Is Seidl's plan optimal for four particles with a Lorentzian repulsion?

On a continuous line, the unit cells from x = 0 to 9 have constant densities ρ = A 0.2, B 0.35, C 0.5, D 0.65, E 0.65, F 0.6, G 0.5, H 0.35, J 0.2. Pairs at distance d repel with w = 25/(d² + 25). V is the least mean repulsion of any plan, a joint distribution of the 4 positions with density ρ.

Bounds on V are rounded outwards (lower ones down, upper ones up), and percentages come from the printed numbers. Numbers after “at least” are rounded down, and those after “within” up.

With ∫xρ = 17.95 and ∫x²ρ ≈ 98.833, the mean d² of a pair is at most (2/3)(98.833 − 322.203/4) ≈ 12.19, which would need a fixed centre of mass. As w is falling and convex in d², V ≥ 4.033.

The running totals of ρ are 0.2, 0.55, 1.05, 1.7, 2.35, 2.95, 3.45, 3.8, 4. Seidl's plan puts particles where they reach t, t + 1, t + 2 and t + 3, for t uniform in (0, 1), moving linearly through
t | positions | repulsion, at the unrounded positions
0 | 0, 2.9, 4.46, 6.1 | 4.230
0.05 | 0.25, 3, 4.54, 6.2 | 4.281
0.2 | 1, 3.23, 4.77, 6.5 | 4.431
0.35 | 1.43, 3.46, 5, 6.8 | 4.475
0.45 | 1.71, 3.62, 5.17, 7 | 4.503
0.55 | 2, 3.77, 5.33, 7.29 | 4.501
0.7 | 2.3, 4, 5.58, 7.71 | 4.455
0.8 | 2.5, 4.15, 5.75, 8 | 4.424
0.95 | 2.8, 4.38, 6, 8.75 | 4.273
1 | 2.9, 4.46, 6.1, 9 | 4.222
Integrating over t gives V ≤ 4.413381. The plan would be optimal if w were convex in d, but w is concave below d ≈ 2.89. The tangent at d = 5 stays under w down to 0, and using it on that stretch makes w convex and gives V ≥ 4.183360. The two differ because neighbours come within 1.54.

A plan on cell centres becomes a continuous one, with the same distances, when all particles slide together across their cells. This one gives V ≤ 4.396:
probability | cells | d | repulsion, rounded
0.2 | ADFG | 3, 5, 6, 2, 3, 1 | 0.735 + 0.500 + 0.410 + 0.862 + 0.735 + 0.962 = 4.204
0.2 | BDFG | 2, 4, 5, 2, 3, 1 | 0.862 + 0.610 + 0.500 + 0.862 + 0.735 + 0.962 = 4.531
0.15 | BEEH | 3, 3, 6, 0, 3, 3 | 0.735 + 0.735 + 0.410 + 1.000 + 0.735 + 0.735 = 4.350
0.05 | CCGG | 0, 4, 4, 4, 4, 0 | 1.000 + 0.610 + 0.610 + 0.610 + 0.610 + 1.000 = 4.440
0.05 | CDEH | 1, 2, 5, 1, 4, 3 | 0.962 + 0.862 + 0.500 + 0.962 + 0.610 + 0.735 = 4.631
0.15 | CDFH | 1, 3, 5, 2, 4, 2 | 0.962 + 0.735 + 0.500 + 0.862 + 0.610 + 0.862 = 4.531
0.05 | CDFJ | 1, 3, 6, 2, 5, 3 | 0.962 + 0.735 + 0.410 + 0.862 + 0.500 + 0.735 = 4.204
0.15 | CEEJ | 2, 2, 6, 0, 4, 4 | 0.862 + 0.862 + 0.410 + 1.000 + 0.610 + 0.610 = 4.354

For a lower bound, take any plan and round each coordinate up or down at random, independently and without bias, to a mesh of spacing h. That adds a variance of h²/6 on average, so if w″ ≤ κ the repulsion rises by at most κh²/6 for each pair, or κh² in all. Here w″ peaks at d² = 25, and κ = 0.02 suffices. Whatever the plan, each cell's weight goes equally to its ends, giving node occupations m. So for any potential u on the nodes, the rounded plan costs at least the mesh bound, Σmu + min(repulsion − Σu), minimized over all their configurations. For h = 1, with an optimal u rounded:
x = 0, 1, 2, 3, 4, 5, 6, 7, 8, 9: m = 0.1, 0.275, 0.425, 0.575, 0.65, 0.625, 0.55, 0.425, 0.275, 0.1; u = 0.021, 0.329, 0.653, 0.931, 1.063, 1.041, 0.909, 0.632, 0.307, 0
Rounded down, Σmu is 3.0999 and the minimum is 1.2486, with particles at 3, 3, 6 and 7.

Finer meshes, with upper bounds from sliding plans across cells of side h (the best of which stands for V in gap/V), give
h | nodes | mesh bound | κh², rounded up | V ≥ | V ≤ | gap/V | time
1 | 10 | 4.348 | 0.020 | 4.328 | 4.396 | 1.6% | 0.03 s
1/2 | 19 | 4.3678 | 0.0050 | 4.3628 | 4.3793 | 0.38% | 0.03 s
1/4 | 37 | 4.3728 | 0.0013 | 4.3715 | 4.3758 | 0.098% | 0.2 s
1/8 | 73 | 4.37408 | 0.00032 | 4.37376 | 4.37482 | 0.024% | 1 s
1/16 | 145 | 4.374419 | 0.000079 | 4.374340 | 4.374602 | 0.0060% | 14 s

In the finest mesh plan, particles can coincide, and the centre of mass has variance 0.095, against 0.39 in Seidl's. A particle's mean distance to its nearest neighbour, by its cell, is (uncertified)
cell | A | B | C | D | E | F | G | H | J
Seidl's plan | 2.57 | 2.00 | 1.65 | 1.55 | 1.56 | 1.58 | 1.73 | 2.04 | 2.58
mesh plan | 3.55 | 2.40 | 0.83 | 1.21 | 0.51 | 1.23 | 0.91 | 2.57 | 3.34

The best of these bounds are 4.374340 ≤ V ≤ 4.374602, so Seidl's plan is too high by at least 0.88%. Changing the range in w = s/(d² + s), and taking the better of the mesh h = 1/8 and the bounds from Seidl's plan:
s | V ≥ | V ≤ | Seidl's plan | which is
2.25 | 1.5999 | 1.6000 | 1.6000 | optimal, as the tangent at d = 1.5 leaves w unchanged at all its distances
9 | 3.23595 | 3.23782 | 3.24344 | too high by at least 0.17%
64 | 5.1490 | 5.1497 | 5.1891 | too high by at least 0.76%
225 | 5.7054 | 5.7057 | 5.7262 | too high by at least 0.35%